Cr¹²⁺ with a weaker or stronger exclusion principle

Cr¹²⁺ (magnesium-like chromium) has 12 electrons and a fixed nucleus, with H = Σᵢ(−½∇ᵢ² − 24/rᵢ) + W (continuum, nonrelativistic, atomic units), where W sums 1/rᵢⱼ over 66 pairs. Suppose that the electrons were fermions with g spin states: g = 2 is the real case, and g = 12 has the same lowest energy as bosons. Bound the lowest energy E(g) for g = 1, 2, 3, 4, 8 and 12.

Bounds on energies and on their ratios are rounded outwards (lower ones down, upper ones up). Gaps and percentages come from the printed numbers.

Without W, shell n holds gn² particles at −288/n²:

g | shell populations | Σ 1/(2n²) | E(g) ≥
1 | 1, 4, 7 | 25/18 | −800.0
2 | 2, 8, 2 | 19/9 | −1216.0
3 | 3, 9 | 21/8 | −1512.0
4 | 4, 8 | 3 | −1728.0
8 | 8, 4 | 9/2 | −2592.0
12 | 12 | 6 | −3456.0

Smearing the 12 electrons to Gaussians of width s lowers their repulsion, and their difference from a screening charge (charges q shaped like exp(−r²/a²)) has a positive Coulomb energy. Dropping that square gives Onsager's inequality W ≥ Σᵢu(rᵢ) − D, with u(r) = maxₛ[Σq erf(r/√(a² + s²))/r − 1/(√(2π)s)] and D = ΣΣqq′/√(π(a² + a′²)). That leaves independent electrons, whose lowest levels we add up. This holds for every g, with g(2l + 1) places in each level of −½∇² − 24/r + u.

For g = 1, (q, a) = (1.4, 0.095), (3.7, 0.24), (6.9, 0.61) gives D ≤ 146.38 and, per electron, the lower bounds 1s −252.68, 2s −45.73, 2p³ −43.92, 3s −15.11, 3p³ −14.31, 3d³ −12.76, so E(1) ≥ −526.49 − 146.38 ≥ −672.9. Hartree–Fock for 1s 2s 2p³ 3s 3p³ 3d³ gives E(1) ≤ −657.8.

For g = 2, (q, a) = (1.9, 0.067), (6.5, 0.21), (3.5, 0.57) gives D ≤ 228.89 (the unrounded sum of self-energies near 21.5, 80.3, 8.57 and cross terms near 63.2, 13.1, 42.3) and, per electron, the lower bounds 1s² −234.77, 2s² −38.87, 2p⁶ −35.67, 3s² −13.52, so E(2) ≥ −788.34 − 228.89 ≥ −1017.3. Hartree–Fock for [Ne] 3s² gives E(2) ≤ −984.0.

For g = 3, (q, a) = (2.1, 0.054), (3.5, 0.15), (6.3, 0.31) gives D ≤ 287.95 and, per electron, the lower bounds 1s³ −224.01, 2s³ −35.55, 2p⁶ −31.82, so E(3) ≥ −969.60 − 287.95 ≥ −1257.6. Hartree–Fock for 1s³ 2s³ 2p⁶ gives E(3) ≤ −1211.2.

For g = 4, (q, a) = (2.4, 0.048), (2.8, 0.12), (6.7, 0.3) gives D ≤ 317.54 and, per electron, the lower bounds 1s⁴ −217.54, 2s⁴ −34.81, 2p⁴ −30.92, so E(4) ≥ −1133.08 − 317.54 ≥ −1450.7. Hartree–Fock for 1s⁴ 2s⁴ 2p⁴ gives E(4) ≤ −1393.7.

For g = 8, (q, a) = (2.9, 0.037), (4.8, 0.08), (4.2, 0.3) gives D ≤ 525.97 and, per electron, the lower bounds 1s⁸ −186.85, 2s⁴ −30.92, so E(8) ≥ −1618.48 − 525.97 ≥ −2144.5. Hartree–Fock for 1s⁸ 2s⁴ gives E(8) ≤ −2037.4.

For g = 12, (q, a) = (2, 0.03), (6.6, 0.06), (3.4, 0.12) gives D ≤ 854.06 (the unrounded sum of self-energies near 53.2, 290, 38.4 and cross terms near 222, 62.0, 189) and, per electron, the lower bounds 1s¹² −154.93, so E(12) ≥ −1859.16 − 854.06 ≥ −2713.3. Hartree–Fock for 1s¹² gives E(12) ≤ −2547.0. By hand, 12 copies of exp(−ζr) with ζ = 24 − 5 × 11/16 = 20.5625 give −12ζ²/2 ≤ −2536.8.

Each gap, split by evaluating the steps in the determinant, against its exchange and self-interaction energy X (uncertified):

g | gap | gap/upper bound's size | smearing loss | dropped square | the rest | X | gap/X
1 | 15.1 | 2.3% | 5.7 | 9.1 | 0.3 | 30.4 | 0.50
2 | 33.3 | 3.4% | 15.3 | 17.5 | 0.5 | 38.5 | 0.86
3 | 46.4 | 3.8% | 22.1 | 23.5 | 0.8 | 44.1 | 1.1
4 | 57.0 | 4.1% | 27.4 | 28.6 | 1.0 | 46.4 | 1.2
8 | 107.1 | 5.3% | 49.1 | 56.4 | 1.6 | 60.1 | 1.8
12 | 166.3 | 6.5% | 73.4 | 90.4 | 2.5 | 75.2 | 2.2

Thomas–Fermi theory would make E proportional to g^(2/3), which ratios of the bounds can test.

g | (g/2)^(2/3) | E(g)/E(2), certified | that scaling is
1 | 0.630 | 0.646 to 0.684 | too small
3 | 1.310 | 1.190 to 1.279 | too large
4 | 1.587 | 1.369 to 1.475 | too large
8 | 2.520 | 2.002 to 2.180 | too large
12 | 3.302 | 2.503 to 2.758 | too large

So the exclusion principle costs Cr¹²⁺ between 1529.7 and 1729.3 hartree.